Choosing N-representability conditions beyond P, Q and G: 8 electrons in 7 orbitals of maleimide with its N–H10 bond stretched to 2.15 Å

Maleimide (C₄H₃NO₂, SMILES O=C1C=CC(=O)N1, with its heavy atoms numbered from the left), with its N–H10 bond stretched from 1.01 to 2.15 Å. Bond lengths in Å: O1–C2, C5–O6 1.20. We keep 8 electrons in 7 localized RHF/6-31G orbitals, and freeze the other 42. Filled in the mean field: 1 = σ(N–H10), 2 = π(O1–C2), 3 = π(C5–O6), 4 = p(N). Empty: 5 = π*(O1–C2), 6 = π*(C5–O6), 7 = σ*(N–H10).

H = Σ h_pq E_pq + ½ Σ (pq|rs)(E_pq E_rs − δ_qr E_ps), where E_pq = a_p†a_q + b_p†b_q, and a and b annihilate up and down electrons. Our bounds are for this finite model, defined by these rounded integrals, with h_pq = h_qp, (pq|rs) = (qp|rs) = (rs|pq) and all others zero. Repulsion integrals under 8 were replaced by their mean field. All energies are in millihartree.
h11 = −3035, h22 = −2341, h33 = −2341, h44 = −2993, h55 = −2125, h66 = −2125, h77 = −2242, h17 = −515, h23 = 34, h24 = −68, h25 = 95, h26 = 10, h34 = −68, h35 = −10, h36 = −95, h45 = −190, h46 = 190, h56 = 26
(11|11) = 577, (11|22) = 219, (11|33) = 219, (11|44) = 484, (11|55) = 274, (11|66) = 274, (11|77) = 461, (22|22) = 587, (22|33) = 141, (22|44) = 255, (22|55) = 499, (22|66) = 169, (22|77) = 187, (33|33) = 587, (33|44) = 255, (33|55) = 169, (33|66) = 499, (33|77) = 187, (44|44) = 582, (44|55) = 338, (44|66) = 338, (44|77) = 351, (55|55) = 533, (55|66) = 210, (55|77) = 222, (66|66) = 533, (66|77) = 222, (77|77) = 524
(14|14) = 59, (17|17) = 150, (24|24) = 8, (25|25) = 144, (34|34) = 8, (36|36) = 144, (45|45) = 48, (46|46) = 48, (47|47) = 13
(11|17) = 127, (11|25) = −30, (11|36) = 30, (11|45) = 79, (11|46) = −79, (11|56) = −30, (22|17) = 30, (22|25) = 103, (22|26) = 29, (22|35) = 25, (22|36) = 22, (22|45) = −58, (22|46) = −26, (22|56) = 14, (33|17) = 30, (33|25) = −22, (33|26) = −25, (33|35) = −29, (33|36) = −103, (33|45) = 26, (33|46) = 58, (33|56) = 14, (44|17) = 145, (44|23) = −8, (44|25) = −51, (44|36) = 51, (44|45) = 87, (44|46) = −87, (44|56) = −34, (55|17) = 56, (55|24) = 16, (55|25) = −15, (55|26) = 17, (55|35) = 25, (55|36) = 29, (55|45) = −49, (55|46) = −39, (66|17) = 56, (66|25) = −29, (66|26) = −25, (66|34) = 16, (66|35) = −17, (66|36) = 15, (66|45) = 39, (66|46) = 49, (77|17) = −22, (77|25) = −19, (77|36) = 19, (77|45) = 48, (77|46) = −48, (77|56) = −18
(14|15) = 20, (14|16) = −20, (14|47) = 23, (14|57) = 10, (14|67) = −10, (15|47) = 8, (16|47) = −8, (17|25) = −13, (17|36) = 13, (17|45) = 36, (17|46) = −36, (17|56) = −14, (23|25) = 11, (23|36) = −11, (24|25) = −29, (24|45) = −9, (25|26) = 14, (25|56) = 11, (34|36) = 29, (34|46) = 9, (35|36) = 14, (36|56) = −11, (45|46) = −21, (45|56) = −12, (46|56) = 12

How cheaply can we bound the energy E of the lowest singlet to within 4? The variational 2-RDM (two-electron reduced density matrix) lower bound, or bootstrap, is a semidefinite program. Its unknowns are the one- and two-body moments (expectation values), and it minimizes ⟨H⟩ under conditions that the true state meets. The moments that it finds, the minimizer, need not be those of any state. They can be taken real, and averaged over spin rotations and the changes of orbitals' signs that leave H unchanged. We start with the sum rules ⟨N⟩ = 8, ⟨E_pq N⟩ = 8⟨E_pq⟩ and ⟨S²⟩ = 0, and with ⟨O†O⟩ ≥ 0 for every O that removes two electrons (the P condition), adds two (Q) or moves one (G). At each step we try further conditions, going on to larger ones, up to a limit, if none gains much. We shortlist them by their results, and from that list keep the cheapest that meets the target, or else the cheapest that gains at least two thirds as much as the best.

For orbital 1, say, α1 = a1†a1, β1 = b1†b1, α1′ = 1 − α1, n1 = E11, m1 = 2 − n1, S1 is its spin, and z1, s1 and d1 project on zero, single and double occupation. A configuration lists the number of electrons in each orbital. The upper bound comes from a truncated configuration-interaction (CI) trial state, here multireference CISD (up to two electrons moved from 2222000 or 0222002), at −13029.63. Its main configurations, with their weights rounded down, are 2222000 90.4%, 0222002 3.1%, 2022200 2.0%, 2202020 2.0%, 1222001 0.54%, 1221101 0.25%. We build several such states with the help of full CI, which is affordable here, and pick one with a small error. Full CI also guides the search, by showing how much is left to gain. Numbers are computed in floating point unless they are called proved. Proved bounds are rounded outwards. Unproved energies and gains can be off by 1 in their last digit, as we round them so that they add up. Working uses the printed numbers, an expectation value given without working uses the unrounded moments, and a 0 may be a small number rounded.

Step 1. P, Q and G give −13044.08, which leaves a gap of 14.45. We show a few of the moments, rounded, in units of 10⁻⁴. We mostly pick ones that differ a lot from the trial state's, or that a test below depends on.
moment | meaning | trial state | minimizer
d5 | π*(O1–C2) doubly occupied | 228 | 318
m4 | holes in p(N) | 105 | 611
n7 | electrons in σ*(N–H10) | 789 | 1608
z2 | π(O1–C2) empty | 224 | 304
S2·S7 | spin correlation of π(O1–C2) and σ*(N–H10) | 0 | −189
E52² | a pair from π(O1–C2) to π*(O1–C2) | −2851 | −3225
E63² | a pair from π(C5–O6) to π*(C5–O6) | −2851 | −3225
Against the trial state, the minimizer changes the terms of H that move no electrons by +29.5. Among the others, it saves most on moving a pair from π(O1–C2) to π*(O1–C2) (−5.4), then a pair from π(C5–O6) to π*(C5–O6) (−5.4), then an electron from p(N) to π*(O1–C2) (−4.2).
With K = n5 + n6 + n7 electrons excited, ⟨K(K − 1)⟩/⟨K⟩ would be 1 for double excitations alone. It is 1.03 in the trial state and 2.53 in the minimizer, whose excitations come in larger bunches.

Erdahl's T1 condition is ⟨O†O + OO†⟩ ≥ 0 for any sum O of products of three annihilators. The three-body terms cancel. T2 is like T1, but for products of a creator followed by two annihilators. The negative eigenvalues of the whole T1 matrix, over spin orbitals, add up to −4569 in those units, with most weight on products of the orbitals 277 (7%), 377 (7%), 245 (6%) and 346 (6%). Those of T2 add up to −24037, led by 2†45 (2%), 3†46 (2%), 7†15 (2%) and 7†16 (2%).

To find the numbered tests, we scan thousands of simple inequalities at the minimizer, and pick a few that it breaks, favouring short ones with a large estimated gain. For contrast, we sometimes add one that it meets.

(1) The spin of σ*(N–H10) can couple to π(O1–C2) only while that holds one electron, and S2·S7 is −¾ in a singlet and ¼ in a triplet. So S2·S7 ≥ −¾ s2.
⟨¾ s2 + S2·S7⟩ = ¾(156) + (−189) = −72, which is impossible. The trial state gives 23.3. Mixing in 72/95.3 ≈ 76% of the trial state would repair it, so alone it can close at most that much of the gap.

(2) An orbital that is empty or doubly occupied acts as a spin ½ (Anderson's pseudospin), which adding a pair flips. W = ¼[(n6 − 1)(n7 − 1) − (E67² + E76²)] is a product of the pseudospins of π*(C5–O6) and σ*(N–H10). It is ¼ or −¾ if neither is singly occupied, and otherwise 0. So W ≤ ¼(1 − s7).
⟨¼(1 − s7) − W⟩ = ⟨¼ n6 + ½ d7 − ¼ n6n7 + ½ E76²⟩ = ¼(705) + ½(343) − ¼(1145) + ½(−6) = 58.5, so it holds. The trial state gives 285.

(3) X = β2′ + α5 + α7 − α2′ − β5 takes integer values, so X(X − 1) ≥ 0.
⟨½X(X − 1)⟩ = ⟨α2′ + β5 − α2′β2′ − α2′α5 + β2′α5 + α2′β5 − β2′β5 − α2′α7 + β2′α7 − α5β5 + α5α7 − β5α7⟩ = 382 + 353 − 304 − 324 + 316 + 316 − 324 − 337 + 211 − 318 + 265 − 307 = −71, which is impossible. The trial state gives 17.9. So alone it can close at most 71/88.9 ≈ 80% of the gap.

Braces limit O to some orbitals. Three sets in braces give the orbitals for each of O's three factors. Doublet or quartet limits O to that spin. We can ask that a few orbitals have a positive reduced density matrix, with only the electron numbers and spins that the other orbitals can complete. Its higher moments are new unknowns, shared with any other condition on those orbitals.
A condition's cost is its number of Lagrange multipliers: one for an equation or inequality, and r(r + 1)/2 for each spin block with r rows, which makes 3724 for P, Q and G. Its least eigenvalue is that of its matrix at the current minimizer, in the moments' units, with a row for each distinct product of operators. Its gain is the rise in the bound when we add it and solve again. A density matrix has a row for each allowed state. Higher moments are chosen to make the least eigenvalue as large as possible, even where kept conditions share them.
To search for good orbitals for a type of condition, we estimate the gains of many choices, solve with up to three of the most promising, and list the best. Other candidates may just take the orbitals of a numbered test. In all we solve with 13 conditions, and list 7.
condition | cost | least eigenvalue | gain
(1) alone | 1 | – | 0.13
(3) alone | 1 | – | 0.70
T2 on {2,7} | 39 | −48 | 0.13
quartet T2 on {7}†{2,4,6}{3,4,5,6} | 45 | −106 | 1.74
density matrix of {2,5,7} | 105 | −16 | 1.47
T1 on {3,6}{3,4,5}{3,4,6} | 146 | −117 | 2.20
T2 on {2,5}†{1,7}{2,5} | 172 | −68 | 1.13
We keep quartet T2 on {7}†{2,4,6}{3,4,5,6}, and the gap falls to 12.71.

Step 2.
moment | meaning | trial state | minimizer
d6 | π*(C5–O6) doubly occupied | 228 | 316
m4 | holes in p(N) | 105 | 457
m2n7 | holes in π(O1–C2) times electrons in σ*(N–H10) | 41 | 779
m3n6 | holes in π(C5–O6) times electrons in π*(C5–O6) | 914 | 1214
E63² | a pair from π(C5–O6) to π*(C5–O6) | −2851 | −3242
⟨K(K − 1)⟩/⟨K⟩ is 2.17, against 1.03 in the trial state.

The negative eigenvalues of T1 add up to −2692, led by 456 (12%), 245 (8%), 346 (7%) and 257 (5%). Those of T2 add up to −14520, led by 3†46 (3%), 2†45 (3%), 6†36 (3%) and 5†25 (3%).

(4) This tests the amplitude for moving an electron from p(N) to π*(C5–O6) with the T1 operators u = a3b4a6, v = a3a6b6 and w = a3a4b4, writing (u,v) for ⟨u†v + vu†⟩.
(u,u) = ⟨α3β4α6 + α3′β4′α6′⟩ = ⟨α6 + α3′β4′ − α3′α6 − β4′α6⟩ = 343 + 109 − 311 − 151 = −10, which is already impossible
(v,v) = ⟨α3α6β6 + α3′α6′β6′⟩ = ⟨α3′ − α3′α6 − α3′β6 + α6β6⟩ = 333 − 311 − 296 + 316 = 42
(w,w) = ⟨α3α4β4 + α3′α4′β4′⟩ = ⟨1 − α3′ − α4′ − β4′ + α3′α4′ + α3′β4′ + α4′β4′⟩ = 10000 − 333 − 229 − 229 + 123 + 109 + 112 = 9553
(u,v) = ⟨b6†b4α3′ − b6†b4α6⟩ = 26 − (−19) = 45
(u,w) = ⟨−a6†a4 + a6†a4α3′ + a6†a4β4′⟩ = −36 + 16 + (−17) = −37
(v,w) = ⟨a6†b6†b4a4⟩ = −617
For O = 17u − 14v − w, (O,O) = 289(−10) + 196(42) + 9553 − 476(45) − 34(−37) + 28(−617) = −22543, which is impossible. The trial state gives 6766.

(5) X = β3′ + α6 + α7 − α3′ − β6 takes integer values, so X(X − 1) ≥ 0.
⟨½X(X − 1)⟩ = ⟨α3′ + β6 − α3′β3′ − α3′α6 + β3′α6 + α3′β6 − β3′β6 − α3′α7 + β3′α7 − α6β6 + α6α7 − β6α7⟩ = 333 + 343 − 296 − 311 + 296 + 296 − 311 − 221 + 165 − 316 + 195 − 197 = −24, which is impossible. The trial state gives 17.9.

We solve with 15 conditions, and list 7.
condition | cost | least eigenvalue | gain
(4) with any coefficients | 6 | −47 | 0.93
T1 on {2}{4,5}{4,5,6} | 42 | −61 | 1.12
quartet T1 on {2,3,4,5,6} | 55 | −26 | 0.37
density matrix of {3,6,7} | 105 | −8.0 | 0.41
density matrix of {3,4,6} | 105 | −11 | 1.81
T1 on {3,6}{3,4,5}{3,4,6} | 146 | −99 | 1.54
T2 on {3,4,5,6}†{2}{3,4,5} | 378 | −50 | 0.63
We keep the density matrix of {3,4,6}, and the gap falls to 10.90.

Step 3.
moment | meaning | trial state | minimizer
m2n5 | holes in π(O1–C2) times electrons in π*(O1–C2) | 914 | 1180
m3n7 | holes in π(C5–O6) times electrons in σ*(N–H10) | 41 | 756
n6n7 | electrons in π*(C5–O6) times electrons in σ*(N–H10) | 71 | 797
S1·S4 | spin correlation of σ(N–H10) and p(N) | −21 | −72
E52² | a pair from π(O1–C2) to π*(O1–C2) | −2851 | −3202
⟨K(K − 1)⟩/⟨K⟩ is 2.22, against 1.03 in the trial state.

The negative eigenvalues of T1 add up to −2389, led by 245 (10%), 346 (7%), 257 (6%) and 125 (6%). Those of T2 add up to −12855, led by 2†45 (3%), 7†16 (3%), 5†25 (3%) and 1†17 (3%).

(6) This tests the spins and occupations of σ(N–H10), p(N) and σ*(N–H10) with the T2 operators u = b1†a1a7 and v = b4†a4a7.
(u,u) = ⟨α1β1′α7 + α1′β1α7′⟩ = ⟨α1′ − α1′β1′ − α1′α7 + β1′α7⟩ = 439 − 349 − 439 + 366 = 17
(v,v) = ⟨α4β4′α7 + α4′β4α7′⟩ = ⟨α4′ − α4′β4′ − α4′α7 + β4′α7⟩ = 187 − 88 − 111 + 76 = 64
(u,v) = ⟨−a1†b4†b1a4⟩ = −48
For O = 2u + v, (O,O) = 4(17) + 64 + 4(−48) = −60, which is impossible. The trial state gives 4.4.

(7) This tests the amplitude for moving an electron from p(N) to π*(O1–C2) with the T1 operators u = a2b4a5, v = a2a5b5 and w = a2a4b4.
(u,u) = ⟨α2β4α5 + α2′β4′α5′⟩ = ⟨α5 + α2′β4′ − α2′α5 − β4′α5⟩ = 327 + 90 − 303 − 124 = −10, which is already impossible
(v,v) = ⟨α2α5β5 + α2′α5′β5′⟩ = ⟨α2′ − α2′α5 − α2′β5 + α5β5⟩ = 323 − 303 − 287 + 303 = 36
(w,w) = ⟨α2α4β4 + α2′α4′β4′⟩ = ⟨1 − α2′ − α4′ − β4′ + α2′α4′ + α2′β4′ + α4′β4′⟩ = 10000 − 323 − 187 − 187 + 103 + 90 + 88 = 9584
(u,v) = ⟨b5†b4α2′ − b5†b4α5⟩ = −21 − 15 = −36
(u,w) = ⟨−a5†a4 + a5†a4α2′ + a5†a4β4′⟩ = −(−40) + (−11) + 17 = 46
(v,w) = ⟨a5†b5†b4a4⟩ = −581
For O = 19u + 15v + w, (O,O) = 361(−10) + 225(36) + 9584 + 570(−36) + 38(46) + 30(−581) = −22128, which is impossible. The trial state gives 7551.

We solve with 28 conditions, and list 12.
condition | cost | least eigenvalue | gain
(6) alone | 1 | – | 0.14
(7) with any coefficients | 6 | −39 | 0.75
quartet T1 on {2,3,4,5,6} | 55 | −32 | 0.70
T2 on {2,5}†{4}{2,5,6} | 99 | −60 | 0.37
T1 on {2,5}{4,5}{4,5,6} | 101 | −57 | 1.41
density matrix of {2,4,5} | 105 | −9.7 | 1.70
quartet T2 on {1,4,5,6,7}†{1,7}{4,7} | 120 | −22 | 0.35
T1 on {3,6}{3,4,5}{3,4,6} | 146 | −27 | 0.30
(6) for every choice of orbitals | 210 | – | 0.20
T2 on {4,5,6}†{2,4}{2,5,6} | 681 | −43 | 0.68
T1 on {2,3,4,5,6} | 875 | −74 | 3.38
density matrix of {2,4,5,6} | 902 | −3.5 | 3.25
The last addition has raised the gain of quartet T1 on {2,3,4,5,6} from 0.37 to 0.70. We keep T1 on {2,3,4,5,6}, and the gap falls to 7.52.

Step 4.
moment | meaning | trial state | minimizer
z1 | σ(N–H10) empty | 336 | 366
m3n7 | holes in π(C5–O6) times electrons in σ*(N–H10) | 41 | 802
n6n7 | electrons in π*(C5–O6) times electrons in σ*(N–H10) | 71 | 860
S1·S4 | spin correlation of σ(N–H10) and p(N) | −21 | −65
E52² | a pair from π(O1–C2) to π*(O1–C2) | −2851 | −3124
Against the trial state, the minimizer changes the terms of H that move no electrons by +16.0. Among the others, it saves most on moving a pair from π(O1–C2) to π*(O1–C2) (−3.9), then a pair from π(C5–O6) to π*(C5–O6) (−3.9), then an electron from σ(N–H10) to σ*(N–H10) (−2.0).
⟨K(K − 1)⟩/⟨K⟩ is 2.34, against 1.03 in the trial state.

The negative eigenvalues of T1 add up to −1754, led by 377 (11%), 277 (9%), 116 (9%) and 125 (7%). Those of T2 add up to −12758, led by 7†16 (6%), 1†37 (6%), 7†15 (5%) and 1†17 (4%).

(8) The spin of σ(N–H10) can't pair fully with p(N) and σ*(N–H10) at once. They have spin j ≤ 1, and its product with a spin ½ is at least −(j + 1)/2. So S1·(S4 + S7) ≥ −s1.
⟨s1 + S1·S4 + S1·S7⟩ = 158 + (−65) + (−104) = −11, which is impossible. The trial state gives 16.8.

T2′ extends T2 by letting each of its two squares add its own single annihilators, on any of the same orbitals, to O.
We solve with 31 conditions, and list 12. From a long list like this one we also drop some at random, but never the best of all.
condition | cost | least eigenvalue | gain
T2 on {1,4,7}†{7}{1,4} | 99 | −15 | 0.30
density matrix of {1,4,7} | 105 | −1.2 | 0.54
(8) for every choice of orbitals | 105 | – | 0.03
quartet T2 on {1,4,5,7}†{1,6,7}{4,6,7} | 300 | −77 | 0.42
T1 on {1,7}{1,2,4,7}{1,5,6,7} | 673 | −120 | 0.37
T1 on {1,4,5,6,7} | 875 | −116 | 0.35
density matrix of {2,4,5,6} | 902 | −1.1 | 0.80
quartet T2 on {1,4,5}†{1,3,4,5,6,7}{2,3,4,5,6,7} | 2016 | −37 | 0.63
T1 on {1,2,4,5,6,7} | 2695 | −125 | 0.66
all of T1 | 6958 | −136 | 0.98
T2′ on {2,3,4,5,6} | 10455 | −67 | 0.90
T2′ on {1,5,6,7}†{1,6,7}{1,2,3,4,5,7} | 11983 | −335 | 1.52
We keep T2′ on {1,5,6,7}†{1,6,7}{1,2,3,4,5,7}, and the gap falls to 6.00.

Step 5.
moment | meaning | trial state | minimizer
m4 | holes in p(N) | 105 | 258
n7 | electrons in σ*(N–H10) | 789 | 1057
z1 | σ(N–H10) empty | 336 | 347
m1n7 | holes in σ(N–H10) times electrons in σ*(N–H10) | 1460 | 1599
E71 | an electron from σ(N–H10) to σ*(N–H10) | −819 | −977
⟨K(K − 1)⟩/⟨K⟩ is 1.31, against 1.03 in the trial state.

The negative eigenvalues of T1 add up to −205, led by 177 (20%), 125 (12%), 136 (8%) and 477 (8%). Those of T2 add up to −1608, led by 4†25 (5%), 7†25 (4%), 1†17 (4%) and 5†25 (4%).

(9) X = n7 − m1, the electrons in σ(N–H10) and σ*(N–H10) less 2, takes integer values, so X² ≥ X.
⟨X⟩ = ⟨n7 − m1⟩ = 1057 − 879 = 178
⟨X²⟩ = ⟨m1 + n7 + 2 z1 + 2 d7 − 2 m1n7⟩ = 879 + 1057 + 2(347) + 2(350) − 2(1599) = 132
⟨½X(X − 1)⟩ = ½(132) − ½(178) = −23, which is impossible. The trial state gives 0.6.

We solve with 9 conditions, and list 8.
condition | cost | least eigenvalue | gain
(9) alone | 1 | – | 0.10
density matrix of {1,7} | 15 | −3.4 | 0.10
quartet T1 | 630 | −2.2 | 0.02
density matrix of {2,4,5,6} | 902 | −0.98 | 0.77
density matrices of {2,3,4,5} and {2,4,5,6} | 1804 | −1.0 | 0.88
T1 on {4,6,7}{1,2,3,5,6}{1,4,5,6,7} | 3487 | −22 | 0.21
all of T1 | 6958 | −27 | 0.41
T2 on {1,2,3,4,5,6,7}†{1,2,4,5,6}{2,4,5,6,7} | 34006 | −56 | 1.28
We keep the density matrices of {2,3,4,5} and {2,4,5,6}, and the gap falls to 5.12.

Step 6.
moment | meaning | trial state | minimizer
m4 | holes in p(N) | 105 | 194
n7 | electrons in σ*(N–H10) | 789 | 969
m1n7 | holes in σ(N–H10) times electrons in σ*(N–H10) | 1460 | 1584
E71 | an electron from σ(N–H10) to σ*(N–H10) | −819 | −1008
E71n7 | an electron from σ(N–H10) to σ*(N–H10), times electrons in σ*(N–H10) | 209 | 284

The negative eigenvalues of T1 add up to −187, led by 177 (20%), 157 (10%), 167 (8%) and 367 (8%). Those of T2 add up to −1102, led by 1†17 (6%), 7†25 (4%), 2†27 (3%) and 2†17 (3%).

(10) This tests the amplitude for moving an electron from σ(N–H10) to σ*(N–H10) with the T1 operators u = a1a7b7 and v = a1b1a7.
(u,u) = ⟨α1α7β7 + α1′α7′β7′⟩ = ⟨α1′ − α1′α7 − α1′β7 + α7β7⟩ = 435 − 433 − 359 + 350 = −7, which is already impossible
(v,v) = ⟨α1β1α7 + α1′β1′α7′⟩ = ⟨α7 + α1′β1′ − α1′α7 − β1′α7⟩ = 484 + 348 − 433 − 359 = 40
(u,v) = ⟨b7†b1α1′ − b7†b1α7⟩ = 134 − 142 = −8
For O = 4u + v, (O,O) = 16(−7) + 40 + 8(−8) = −136, which is impossible. The trial state gives 10.3.

Three-positivity is ⟨O†O⟩ ≥ 0 for every O with terms of degree one and three, with the three-body moments as new unknowns.
condition | cost | least eigenvalue | gain
T1 on {1,7} | 3 | −8.3 | 0.05
(10) for every choice of orbitals | 42 | – | 0.05
all of T1 | 6958 | −24 | 0.35
three-positivity on {1,4,5,6,7} | 21330 | −11 | 0.90
T2 on {1,3,4,5,6,7}†{3,4,5,6}{1,3,4,5,6,7} | 22098 | −18 | 0.42
We keep three-positivity on {1,4,5,6,7}, and the gap falls to 4.22.

Step 7.
moment | meaning | trial state | minimizer
m3 | holes in π(C5–O6) | 479 | 579
n7 | electrons in σ*(N–H10) | 789 | 898
m3n7 | holes in π(C5–O6) times electrons in σ*(N–H10) | 41 | 153
E52² | a pair from π(O1–C2) to π*(O1–C2) | −2851 | −3102
E63² | a pair from π(C5–O6) to π*(C5–O6) | −2851 | −3105
Against the trial state, the minimizer changes the terms of H that move no electrons by +13.1. Among the others, it saves most on moving a pair from π(C5–O6) to π*(C5–O6) (−3.7), then a pair from π(O1–C2) to π*(O1–C2) (−3.6), then an electron from σ(N–H10) to σ*(N–H10) (−3.0).

The negative eigenvalues of T1 add up to −125, led by 367 (51%), 125 (8%), 245 (6%) and 157 (6%). Those of T2 add up to −633, led by 1†36 (8%), 3†37 (6%), 1†17 (4%) and 3†13 (4%).

condition | cost | least eigenvalue | gain
all of T1 | 6958 | −13 | 0.07
quartet T2 | 10878 | −11 | 0.15
T2 on {1,3,4,5,6,7}†{3,4,5,6}{1,3,4,5,6,7} | 22098 | −10 | 0.15
T2 on {2,3,4,5,6,7} | 27531 | −7.8 | 0.12
We keep quartet T2, and the gap falls to 4.07.

Step 8.
moment | meaning | trial state | minimizer
m3 | holes in π(C5–O6) | 479 | 573
n5 | electrons in π*(O1–C2) | 531 | 628
n6 | electrons in π*(C5–O6) | 531 | 622
E52² | a pair from π(O1–C2) to π*(O1–C2) | −2851 | −3099
E63² | a pair from π(C5–O6) to π*(C5–O6) | −2851 | −3104

The negative eigenvalues of T1 add up to −17, led by 367 (39%), 257 (34%), 346 (10%) and 157 (2%). Those of T2 add up to −138, led by 3†36 (7%), 1†17 (7%), 6†36 (5%) and 2†25 (5%).

condition | cost | least eigenvalue | gain
quartet T1 | 630 | −1.8 | 0.00
all of T1 | 6958 | −2.9 | 0.02
T2 on {2,3,4,5,6,7} | 27531 | −5.0 | 0.07
We keep T2 on {2,3,4,5,6,7}, and the gap falls to 4.00.

These eight additions cost 74551, and meet the target, to these digits. Leaving out each addition in turn would lose 0.00, 0.01, 0.07, 0.16, 0.20, 0.66, 0.10 and 0.07. For comparison, P, Q and G would leave 6.85 with all of T1 at a cost of 6958, or 3.40 with all of T2′ at a cost of 74781.

For the conditions that we kept, the Lagrange multipliers write H as a constant plus terms with nonnegative expectation values (a sum-of-squares certificate, too long to print). Rounding them and the trial state, checking in exact arithmetic and rounding the result outwards proves −13033.64 ≤ E ≤ −13029.63. Strictly, that window is slightly wider than the target.
Evaluating the certificate in the trial state shows where the remaining gap is, rounded so as to add up: 0.81 in Q, 0.57 in G, 0.08 in the density matrix of {3,4,6}, 0.13 in T1 on {2,3,4,5,6}, 0.58 in T2′ on {1,5,6,7}†{1,6,7}{1,2,3,4,5,7}, 0.57 in the density matrices of {2,3,4,5} and {2,4,5,6}, 0.73 in three-positivity on {1,4,5,6,7}, 0.09 in quartet T2 and 0.44 in T2 on {2,3,4,5,6,7}. The other conditions have under 0.01 each. Full CI gives −13032.76, so 3.13 of the gap is the trial state's own error.